A two-dimensional donor with Rashba and Dresselhaus couplings, in an in-plane Zeeman field

In effective atomic units, H = ½p² − σ_yp_x − 2σ_x − 1/r, with Pauli matrices σ. The Rashba and Dresselhaus constants are 0.5 and −0.5, with x along [110]. Enclose E, the lowest level with odd parity under x → −x combined with σ_x, in the 2D continuum.

Bounds, including intermediate ones, are rounded outwards (lower ones down, upper ones up). Gaps and percentages come from the printed numbers.

Without the attraction, H₀ has the lowest band ½p² − √(p_x² + 2²). At its minimum the spin lies along the field, and the energy is E₀ = −2. Below, a label (m, spin) stands for its normalized projection on the mirror sector, so that m = 0 with ↑ has the spinor (|↑⟩ − |↓⟩)/√2.

Absorbing the coupling into a matrix gauge field costs at most 1/2, so the diamagnetic inequality gives E ≥ −2 − 0.5 − 2 = −4.5. Giving 0.355p² to the attraction puts its lowest level in this sector, n = 1/2, at −2/0.71. Then the band of H₀ − 0.355p² starts at −1²/0.58 − 0.29·2²/2 ≥ −2.3042. Together, E ≥ −5.1212. From above, the trial function e^(−λr) with n, m, spin = 1/2, 0, ↑ has ⟨H⟩ = 0.5λ² − 2λ + 2, and λ = 2 gives E ≤ 0.

To prove E ≥ ε, show that H − ε has no negative eigenvalue. For a share t of the kinetic energy, write H − ε = [t(p² + λ²)/2 − 1/r] + W. The bracket is diagonal in the Sturmians, which are Coulomb functions with the common exponent λ and ⟨1/r⟩ = 1. Its entries are tλn − 1, with n = radial nodes + |m| + ½, so only the first few are negative. If W ≥ 0, then W ≥ WP(PWP)⁻¹PW for any projector P (Aronszajn), and with P on a few Sturmians that leaves a finite matrix. For one function φ, with w = ⟨s, Wφ⟩ on each Sturmian s, the determinant changes sign, so that one negative eigenvalue is lifted, if ⟨φ, Wφ⟩ + Σw²/(tλn − 1) < 0. Sturmians left out of a table have w = 0.

Take t = 0.56, λ = 1.8 and ε = −2.93. Then the band of H₀ − 0.28p² starts at −1²/0.88 − 0.44·2²/2 ≥ −2.01637. That is at least ε + tλ²/2 = −2.0228, so W ≥ 0. For the single Sturmian φ with n, m, spin = 1/2, 0, ↑,
  Wφ = [0.396/r + 1.31 − σ_yp_x − 2σ_x]φ.
The table has each operator's element between s and φ at λ = 1. By scaling, w is their sum with the weights 1.31/1.8 ≈ 0.72778, −1 and −2/1.8 ≈ −1.1111, plus 0.396 for s = φ.
s (n, m, spin) | overlap | σ_yp_x | σ_x | w | tλn − 1 | w²/(tλn − 1)
1/2, 0, ↑ | 1/2 | 0 | −1/2 | 1.3154 | −0.496 | −3.4885
3/2, 0, ↑ | −1/2 | 0 | 1/2 | −0.91944 | 0.512 | 1.6511
3/2, 1, ↑ | 0 | −√2/4 | 0 | 0.35355 | 0.512 | 0.24414
3/2, 1, ↓ | 0 | −√2/4 | 0 | 0.35355 | 0.512 | 0.24414
The last column and ⟨φ, Wφ⟩ = 1.3154 add up to −0.034 < 0. That lifts the bracket's only negative entry, so E ≥ −2.93.

A mixture φ = Σ c·s does better, at t = 0.5, λ = 1.5 and ε = −2.59. Then the band of H₀ − 0.25p² starts at −2. That covers ε + tλ²/2 = −2.0275. With ⟨X⟩ for ⟨s, Xφ⟩ at λ = 1.5,
  w = ⟨s, Wφ⟩ = 0.75·n·c + 1.465⟨1⟩ − ⟨σ_yp_x⟩ − 2⟨σ_x⟩.
s (n, m, spin) | c | ⟨1⟩ | ⟨σ_yp_x⟩ | ⟨σ_x⟩ | w | tλn − 1 | w²/(tλn − 1)
1/2, 0, ↑ | 8 | 2.000 | 2.121 | −2.000 | 7.809 | −0.625 | −97.57
3/2, 0, ↑ | 2 | −0.66667 | 0 | 0.66667 | −0.06001 | 0.125 | 0.029
3/2, 1, ↑ | −3 | −3.000 | −2.828 | −3.000 | 1.058 | 0.125 | 8.955
3/2, 1, ↓ | −3 | −3.000 | −2.828 | −3.000 | 1.058 | 0.125 | 8.955
5/2, 0, ↑ | 0 | −1.333 | −2.121 | 1.333 | −2.498 | 0.875 | 7.131
5/2, 1, ↑ | 0 | 1.7321 | −1.2247 | 1.7321 | 0.2980 | 0.875 | 0.10
5/2, 1, ↓ | 0 | 1.7321 | −1.2247 | 1.7321 | 0.2980 | 0.875 | 0.10
5/2, 2, ↑ | 0 | 0 | −2.598 | 0 | 2.598 | 0.875 | 7.714
5/2, 2, ↓ | 0 | 0 | 2.598 | 0 | −2.598 | 0.875 | 7.714
Here Σ cw = 56.00 and the last column sums to −56.87. Their total is negative, so E ≥ −2.59.

Now P takes all Sturmians with n ≤ N. The upper bound is Rayleigh–Ritz's in the same shells, with its own λ, and both are checked in interval arithmetic.
N | functions | λ | t | lower | upper | gap/binding | seconds, given λ
1/2 | 1 | 1.8 | 0.56 | −2.93 | 0.0 | 6.7 | 0.009
3/2 | 4 | 1.4 | 0.55 | −2.56 | −2.371 | 0.43 | 0.009
5/2 | 9 | 1.4 | 0.46 | −2.454 | −2.4318 | 0.050 | 0.009
9/2 | 25 | 1.4 | 0.44 | −2.44068 | −2.44033 | 7.9e-4 | 0.01
13/2 | 49 | 1.4 | 0.44 | −2.4404612 | −2.4404560 | 1.2e-5 | 0.01
19/2 | 100 | 1.4 | 0.44 | −2.440457639 | −2.440457628 | 2.5e-8 | 0.02
The binding energy obeys 0.440457628 ≤ E₀ − E ≤ 0.440457639, and relative gaps use its lower end. The earlier lower bounds fall short of the best upper one by 468% (diamagnetic inequality), 609% (shared kinetic energy), 111% (one-function projection) and 34% (mixture).

Perturbation theory from −2 adds 2 at first order, and −0.5 (|m| = 1) at second order. Its total, −0.50, is above the best upper bound by 441% of the binding energy.

Keeping only the lowest angular momenta, at N = 13/2 and the same λ, with t searched afresh:
max abs(m) | its weight in ψ at N = 19/2 (uncertified) | lower | upper
0 | 0.1036 | −2.59 | 0.1
1 | 0.8728 | −2.512 | −2.375
2 | 0.0150 | −2.4444 | −2.4337
3 | 0.0084 | −2.4420 | −2.43975
4 | 1.6e-4 | −2.440496 | −2.440391

The best Ritz function's moments (uncertified), with the first trial's in brackets, are ⟨1/r⟩ ≈ 1.16 (4.00), ⟨r⟩ ≈ 1.52 (0.500), ⟨σ_yp_x⟩ ≈ 0.672 (0) and ⟨σ_x⟩ ≈ 0.762 (−1.00).

Other levels, bounded the same way:
sector | level | lower | upper | level − E ≥ | ≤
even mirror parity | 1 | −4.23167 | −4.23166 | −1.79122 | −1.79120

The sector's lowest level of H + gσ_x is concave in g, and its slope is the mean ⟨σ_x⟩. So the chords between lower bounds at ±g and E ≤ −2.440457628 enclose that mean.
g | lower at g | lower at −g | mean ≥ | ≤
0.6 | −2.090763595 | −2.949384257 | 0.58 | 0.85
0.06 | −2.395477135 | −2.486911472 | 0.749 | 0.775
0.006 | −2.435890453 | −2.445039544 | 0.7611 | 0.7637